Spin conditions in density-matrix bounds: H₂PP, (6e, 6o)

The model geometry, chosen for the triplet, is Cs, with these bond lengths in Å: P1–P2 2.19; P2–H1, P2–H2 1.43. Angles: H1–P2–H2 94°, H1–P2–P1 97°. H is the Coulomb Hamiltonian of 6 electrons in the 6 natural orbitals of a CASSCF/cc-pVDZ solution, averaged equally over ³A″ and ¹A′, with 13 inner orbitals (11 a′, 2 a″) kept full. This finite model is defined by its integrals in double precision, and its lower bounds say nothing about the continuum.

Orbitals (Cs labels; main atomic weights):
1 (a′): σ(P–H); P2 3p 47%, H 1s 43%
2 (a″): σ(P–H); H 1s 51%, P2 3p 46%
3 (a″), 4 (a′): P1 3p
5 (a″): σ*(P–H); P2 3p 50%, H 1s 44%
6 (a′): σ*(P–H); H 1s 49%, P2 3p 31%

The determinant Φ with occupations |221100⟩ and unpaired spins up lies at −682.6064 hartree. E is H's lowest triplet eigenvalue, in millihartree (mEh) from there, and −E will be called the correlation energy. How much does each way of imposing the spin tighten the lower bound, and can the bounds order the triplet and the singlet of this H?

Energy bounds are rounded outwards (lower ones down, upper ones up). The gaps and percentages that follow come from the printed numbers, and are rounded up where marked ≤.

⟨H⟩ is linear in the one- and two-electron density matrices (the moments), so its minimum under conditions that every state obeys is a lower bound, here certified in interval arithmetic. The minimizing moments are called the optimum. With annihilators a, occupations n = a†a and their total N, ⟨B†B⟩ ≥ 0 for any linear combination B of monomials aa (D), a†a† (Q) or a†a (G). For aaa (T1) or a†aa (T2), the three-electron terms cancel in ⟨B†B + BB†⟩ ≥ 0. T2′ is ⟨B†B + CC†⟩ ≥ 0, where C is of type a†aa and B adds single annihilators to it.

Full CI (99 ³A″ functions) gives a state Ψ with the leading weights |221100⟩ 0.977, |111111⟩ 0.0089, |201120⟩ 0.0045, |021102⟩ 0.0032, |201102⟩ 0.0025, |021120⟩ 0.0013 and occupations 1.980, 1.975, 1.000, 1.000, 0.023, 0.022. Ψ proves E ≤ −30.910 and is numerically exact, so a lower bound's gap to that is its own slack. The lowest singlet (¹A′, led by |222000⟩ 0.727, |220200⟩ 0.249) is at most 9.772, the lowest quintet (⁵A″, led by |211110⟩ 0.747, |121101⟩ 0.238) is at most 471.3 and the lowest septet (⁷A″, led by |111111⟩ 1.00) is at most 999.5.

With only ⟨X(N − 6)⟩ = 0, for X = 1 or a†a, every spin is admitted. ⟨X(S_z − 1)⟩ = 0 admits every S ≥ 1. ⟨S²⟩ = 2 on spin-averaged moments admits mixtures, such as 2/3 singlet and 1/3 quintet (2/3×0 + 1/3×6 = 2). Those trial states give 2/3×9.772 + 1/3×471.3 ≈ 163.6, which is above E, so this mixture does no harm. One can also fix ⟨S²⟩ together with any S_z of the triplet. In the top component, S_z = 1, which is Ψ's and has 4 ↑ and 2 ↓ electrons, ⟨S₋S₊⟩ = 2 − 1×2 = 0, so ⟨XS₊⟩ = 0 as well.

Lower bounds on E, with gaps over the correlation energy:
imposed | moments | DQG | DQG+T1 | DQG+T1+T2′ | seconds | ⟨S²⟩ at DQG
no spin | 201 | −33.81 (9.4%) | −31.557 (2.1%) | −30.948 (0.12%) | 0.05/0.1/0.4 | 1.90
S², averaged | 201 | −33.58 (8.6%) | −31.408 (1.6%) | −30.948 (0.12%) | 0.04/0.08/0.4 | 2.00
S_z = 1 alone | 498 | −31.745 (2.7%) | −30.929 (0.061%) | −30.912 (≤ 0.0065%) | 0.2/0.4/2.3 | 2.00
S², S_z = 0 | 498 | −33.24 (7.5%) | −31.289 (1.2%) | −30.943 (0.11%) | 0.2/0.3/2.0 | 2.00
S², S_z = 1, S₊ | 498 | −31.736 (2.7%) | −30.928 (0.058%) | −30.912 (≤ 0.0065%) | 0.2/0.3/2.1 | 2.00

The top component closes 69% of the averaged DQG gap.

Even in the top component, the DQG optimum violates T1, for example on orbitals 1, 2 [σ(P–H)] and 5, 6 [σ*(P–H)]. Take B₁ = a₅↑a₁↓a₁↑ and B₂ = a₆↑a₂↓a₁↑ (braces are anticommutators).
rounded mean of | Ψ | DQG
{B₁†, B₁} = n₁↑n₁↓n₅↑ + (1−n₁↑)(1−n₁↓)(1−n₅↑) = 1 − n₁↑ − n₁↓ − n₅↑ + n₁↑n₁↓ + n₁↑n₅↑ + n₁↓n₅↑ | 0.0085 | 0.0103
{B₂†, B₂} = n₁↑n₂↓n₆↑ + (1−n₁↑)(1−n₂↓)(1−n₆↑) | 0.0050 | 0.0035
{B₁†, B₂} = [n₁↑ + (1−n₁↑)]a†₁↓a†₅↑a₆↑a₂↓ = a†₁↓a†₅↑a₆↑a₂↓ | −0.0064 | −0.0067
In the last column the cross term's size exceeds the Cauchy–Schwarz limit √(0.0103×0.0035) = 0.0060. For B = B₁ + 2B₂, ⟨B†B + BB†⟩ = 0.0103 + 4×0.0035 − 4×0.0067 = −0.0025, against 0.0029 in Ψ. Alone, this 2×2 block gives E ≥ −31.688, closing 5.8% of the gap.

There too, the DQG optimum violates T2, for example on orbitals 1, 2 [σ(P–H)] and 5, 6 [σ*(P–H)]. Take B₁ = a†₅↑a₆↓a₂↑ and B₂ = a†₆↑a₆↓a₁↑.
rounded mean of | Ψ | DQG
{B₁†, B₁} = n₂↑(1−n₅↑)n₆↓ + (1−n₂↑)n₅↑(1−n₆↓) = n₅↑ − n₂↑n₅↑ + n₂↑n₆↓ − n₅↑n₆↓ | 0.0084 | 0.0099
{B₂†, B₂} = n₁↑(1−n₆↑)n₆↓ + (1−n₁↑)n₆↑(1−n₆↓) | 0.0050 | 0.0033
{B₁†, B₂} = −[n₆↓ + (1−n₆↓)]a†₂↑a†₆↑a₅↑a₁↑ = −a†₂↑a†₆↑a₅↑a₁↑ | 0.0061 | 0.0065
In the last column the cross term's size exceeds the Cauchy–Schwarz limit √(0.0099×0.0033) = 0.0057. For B = B₁ − 2B₂, ⟨B†B + BB†⟩ = 0.0099 + 4×0.0033 − 4×0.0065 = −0.0029, against 0.0040 in Ψ. Alone, this 2×2 block gives E ≥ −31.710, closing 3.1% of the gap.

With averaged moments, the DQG optimum violates T1, for example on orbitals 1, 2 [σ(P–H)], 3, 4 [P1 3p] and 6 [σ*(P–H)]. Take B₁ = a₆↑a₄↑a₃↑ and B₂ = a₆↑a₂↑a₁↑.
rounded mean of | averaged Ψ | DQG
{B₁†, B₁} = n₃↑n₄↑n₆↑ + (1−n₃↑)(1−n₄↑)(1−n₆↑) = 1 − n₃↑ − n₄↑ − n₆↑ + n₃↑n₄↑ + n₃↑n₆↑ + n₄↑n₆↑ | 0.3329 | 0.3343
{B₂†, B₂} = n₁↑n₂↑n₆↑ + (1−n₁↑)(1−n₂↑)(1−n₆↑) | 0.0004 | −0.0004
{B₁†, B₂} = [n₆↑ + (1−n₆↑)]a†₃↑a†₄↑a₂↑a₁↑ = a†₃↑a†₄↑a₂↑a₁↑ | −0.0014 | −0.0271
The last column's −0.0004 for B₂ is already impossible, and the cross term makes it worse. For B = B₁ + 8B₂, ⟨B†B + BB†⟩ = 0.3343 − 64×0.0004 − 16×0.0271 = −0.1249, against 0.3361 in the averaged Ψ.

The singlet is bounded with averaged moments and ⟨S²⟩ = 0. With the top component's bounds and the two trial energies, that encloses its height above the triplet.
conditions | singlet ≥ | at least | at most
DQG | 6.44 | 6.44 − (−30.910) = 37.350 | 9.772 − (−31.736) = 41.508
DQG+T1 | 9.078 | 9.078 − (−30.910) = 39.988 | 9.772 − (−30.928) = 40.700
DQG+T1+T2′ | 9.726 | 9.726 − (−30.910) = 40.636 | 9.772 − (−30.912) = 40.684
DQG proves that the triplet is the lower of the two in these orbitals, and the last rung pins the splitting to a width of 0.048, or 0.12% of the trial energies' difference.